A quantum dot of 24 unit cubes in three layers

Layer 1:
· · A · · ·
· · B · · ·
C D E F G H
I J K L M N
O P · · Q ·
R · · · · ·

Layer 2:
· · S · · ·
· · T · · ·
· · U · · ·
· V W · · ·
· · · · · ·
· · · · · ·

Layer 3:
· · · · · ·
· · · · · ·
· · · · · ·
· · X · · ·
· · · · · ·
· · · · · ·

Layers are stacked along z, with x to the right and y up the page. Bound the lowest eigenvalue λ of the continuum −∇² in the union of A to X, with ψ = 0 on its surface. How is the kinetic energy shared between the directions?

Bounds, including the ranges in percent, are rounded outwards (lower ones down, upper ones up). Gaps and those ranges come from the printed bounds.

Enlarging the dot lowers λ, so the enclosing 6×6×3 box gives λ ≥ π²(1/36 + 1/36 + 1/9) ≥ 1.644. The ball of the same volume 24, with a radius just under 1.7895, lies lower too (Faber–Krahn), so λ ≥ π²/1.7895² ≥ 3.082. Along a wall-to-wall chord of length ℓ, the kinetic energy is at least π²/ℓ² per unit probability. Summed over the axis-parallel chords through a point, 1/ℓ² is 1/36 + 1/16 + 1/9 = 29/144 in K; 1/36 + 1/16 + 1/4 = 49/144 in E; 1/36 + 1/9 + 1/4 = 7/18 in J; 1/16 + 1/9 + 1/4 = 61/144 in W; 1/36 + 1/16 + 1 = 157/144 in C and I; 1/36 + 1/9 + 1 = 41/36 in D, G and M; and no less in A, B, F, H, L, N, O, P, Q, R, S, T, U, V and X. So λ ≥ 29π²/144 ≥ 1.987.

A plane section, which costs at least its own lowest level (certified separately), can replace two of the chords. Each cube then pays for its section and for the chord normal to it.

normal | sections and their lower bounds | a cheapest cube | λ ≥
x | ABEKSTUWX 3.04; DJPV 8.10; CIOR 10.48; GMQ 10.96; FL, HN 12.33 | E: 3.04 + π²/36 | 3.31
y | IJKLMNVWX 4.29; CDEFGHU 7.97; AS, BT, OP 12.33; Q, R 19.73 | I: 4.29 + π²/16 | 4.90
z | ABCDEFGHIJKLMNOPQR 2.30; STUVW 9.31; X 19.73 | K: 2.30 + π²/9 | 3.39

The inscribed 6×2×1 box CDEFGHIJKLMN gives λ ≤ 23π²/18 ≤ 12.62. A better trial state mixes the normalized ground states of four boxes, each extended by zero: u₁ on CDEFGHIJKLMN (6×2×1, level 12.62), u₂ on ABEKSTUW (1×4×2, level 12.96), u₃ on CDIJOP (2×3×1, level 13.44) and u₄ on JKVW (2×1×2, level 14.81). Where they overlap, (∫uᵢuⱼ, ∫∇uᵢ·∇uⱼ) is (0.179, 0.604) for u₁u₂; (0.290, 3.27) for u₁u₃; (0.223, 1.17) for u₁u₄; (0.144, 0.800) for u₂u₄; (0.136, 0.151) for u₃u₄. These are rounded to the safe side, and ψ = 5u₁ + 4u₂ + u₃ + 3u₄ has ∫ψ² ≥ 72.022 and ∫|∇ψ|² ≤ 781.656, so λ ≤ 10.86.

Hersch's method gives each shared face its own number p, and adds p∫ψ² over that face to the energy on one side and −p∫ψ² on the other, which changes nothing in total. Each cube then separates into intervals with these Robin coefficients at their ends (∞ at walls), and λ is at least the lowest cube's level. The table gives each interval's two coefficients and its ground state, with rounded constants and coordinates measured within the cube, and adds up the exact levels, each rounded down.

cube | x ends: ground state | y | z | level ≥
A | (∞, ∞): sin(πx) | (−2, ∞): sinh(1.92(1−y)) | (∞, −0.2): sin(1.43z) | 9.86 − 3.67 + 2.05 = 8.24
B | (∞, ∞): sin(πx) | (−2.3, 2): cosh(2.30(1−y) + 1.3) | (∞, 0.8): sin(1.96z) | 9.86 − 5.31 + 3.83 = 8.38
C | (∞, −1.4): sinh(1.14x) | (−1.1, ∞): sinh(0.553(1−y)) | (∞, ∞): sin(πz) | −1.31 − 0.31 + 9.86 = 8.24
D | (1.4, −1.3): sinh(1.29x + 1.6) | (−1, ∞): (1−y) | (∞, ∞): sin(πz) | −1.67 + 9.86 = 8.19
E | (1.3, 2.2): cos(1.62x − 0.68) | (−0.2, 2.3): sin(0.969(1−y) + 0.40) | (∞, 1.3): sin(2.12z) | 2.60 + 0.93 + 4.49 = 8.02
F | (−2.2, 2): cosh(2.20(1−x) + 1.5) | (0.3, ∞): sin(1.74(1−y)) | (∞, ∞): sin(πz) | −4.86 + 3.03 + 9.86 = 8.03
G | (−2, 1.9): cosh(2.00(1−x) + 1.8) | (0, ∞): cos(πy/2) | (∞, ∞): sin(πz) | −4.01 + 2.46 + 9.86 = 8.31
H | (−1.9, ∞): sinh(1.80(1−x)) | (−0.3, ∞): sin(1.35(1−y)) | (∞, ∞): sin(πz) | −3.24 + 1.82 + 9.86 = 8.44
I | (∞, −1.9): sinh(1.80x) | (0.9, 1.1): cos(1.30y − 0.60) | (∞, ∞): sin(πz) | −3.24 + 1.70 + 9.86 = 8.32
J | (1.9, −0.1): sin(0.990x + 0.48) | (2.5, 1): sin(1.57y + 0.56) | (∞, 1.4): sin(2.15z) | 0.97 + 2.47 + 4.61 = 8.05
K | (0.1, 1.9): sin(1.12(1−x) + 0.53) | (∞, 0.2): sin(1.69y) | (∞, 0.9): sin(1.99z) | 1.26 + 2.85 + 3.97 = 8.08
L | (−1.9, 1.8): cosh(1.90(1−x) + 1.8) | (∞, −0.3): sin(1.35y) | (∞, ∞): sin(πz) | −3.62 + 1.82 + 9.86 = 8.06
M | (−1.8, 2.2): sinh(1.79(1−x) + 1.1) | (3.4, 0): cos(1.22(1−y)) | (∞, ∞): sin(πz) | −3.21 + 1.50 + 9.86 = 8.15
N | (−2.2, ∞): sinh(2.14(1−x)) | (∞, 0.3): sin(1.74y) | (∞, ∞): sin(πz) | −4.58 + 3.03 + 9.86 = 8.31
O | (∞, −1.4): sinh(1.14x) | (3.4, −0.9): sinh(0.555y + 0.16) | (∞, ∞): sin(πz) | −1.31 − 0.31 + 9.86 = 8.24
P | (1.4, ∞): sin(2.15(1−x)) | (∞, −2.5): sinh(2.46y) | (∞, ∞): sin(πz) | 4.61 − 6.08 + 9.86 = 8.39
Q | (∞, ∞): sin(πx) | (∞, −3.4): sinh(3.39y) | (∞, ∞): sin(πz) | 9.86 − 11.51 + 9.86 = 8.21
R | (∞, ∞): sin(πx) | (∞, −3.4): sinh(3.39y) | (∞, ∞): sin(πz) | 9.86 − 11.51 + 9.86 = 8.21
S | (∞, ∞): sin(πx) | (−2.2, ∞): sinh(2.14(1−y)) | (0.2, ∞): sin(1.69(1−z)) | 9.86 − 4.58 + 2.85 = 8.13
T | (∞, ∞): sin(πx) | (−1.5, 2.2): sinh(1.47(1−y) + 0.81) | (−0.8, ∞): sin(0.759(1−z)) | 9.86 − 2.16 + 0.57 = 8.27
U | (∞, ∞): sin(πx) | (−1, 1.5): sinh(0.929(1−y) + 0.72) | (−1.3, ∞): sinh(0.978(1−z)) | 9.86 − 0.87 − 0.96 = 8.03
V | (∞, −1.1): sinh(0.553x) | (∞, ∞): sin(πy) | (−1.4, ∞): sinh(1.14(1−z)) | −0.31 + 9.86 − 1.31 = 8.24
W | (1.1, ∞): sin(2.06(1−x)) | (∞, 1): sin(2.03y) | (−0.9, 3.4): sinh(0.555(1−z) + 0.16) | 4.24 + 4.11 − 0.31 = 8.04
X | (∞, ∞): sin(πx) | (∞, ∞): sin(πy) | (−3.4, ∞): sinh(3.39(1−z)) | 9.86 + 9.86 − 11.51 = 8.21

Hence λ ≥ 8.02, set by E, which beats the planes' 4.90. Subdividing tightens this. Each row below uses the optimal p on its grid for the lower bound, and Rayleigh–Ritz with piecewise triquadratic functions for the upper one. Graded parts grow as 1:3:5 from both ends.

parts per side | numbers p | functions | lower | upper | gap/upper | time
1 | 33 | 67 | 8.10 | 9.41 | 14% | 10 ms
2 equal | 420 | 975 | 8.36 | 9.20 | 9.1% | 60 ms
4 equal | 3984 | 9919 | 8.69 | 9.10 | 4.5% | 0.6 s
4 graded | 3984 | 9919 | 8.79 | 9.07 | 3.1% | 0.6 s
6 graded | 14148 | 36047 | 8.91 | 9.06 | 1.7% | 5.7 s

Let T be the ground state's kinetic energy along one axis. Multiplying that term by t is the same as dividing lengths along the axis by √t, and the new level is at most 9.06 + (t − 1)T.

axis | t | lower | upper | hence
x | 0.64 | 7.62 | 7.84 | T ≤ 4.00
x | 1.44 | 9.63 | 9.92 | T ≥ 1.29
y | 0.64 | 7.79 | 8.04 | T ≤ 3.53
y | 1.44 | 9.69 | 9.98 | T ≥ 1.43
z | 0.64 | 7.08 | 7.29 | T ≤ 5.50
z | 1.44 | 10.33 | 10.65 | T ≥ 2.88

With 8.91 ≤ λ ≤ 9.06, T is 14% to 45% of λ along x (the best trial state has 27.5%), 15% to 40% of λ along y (the best trial state has 26.4%) and 31% to 62% of λ along z (the best trial state has 46.1%).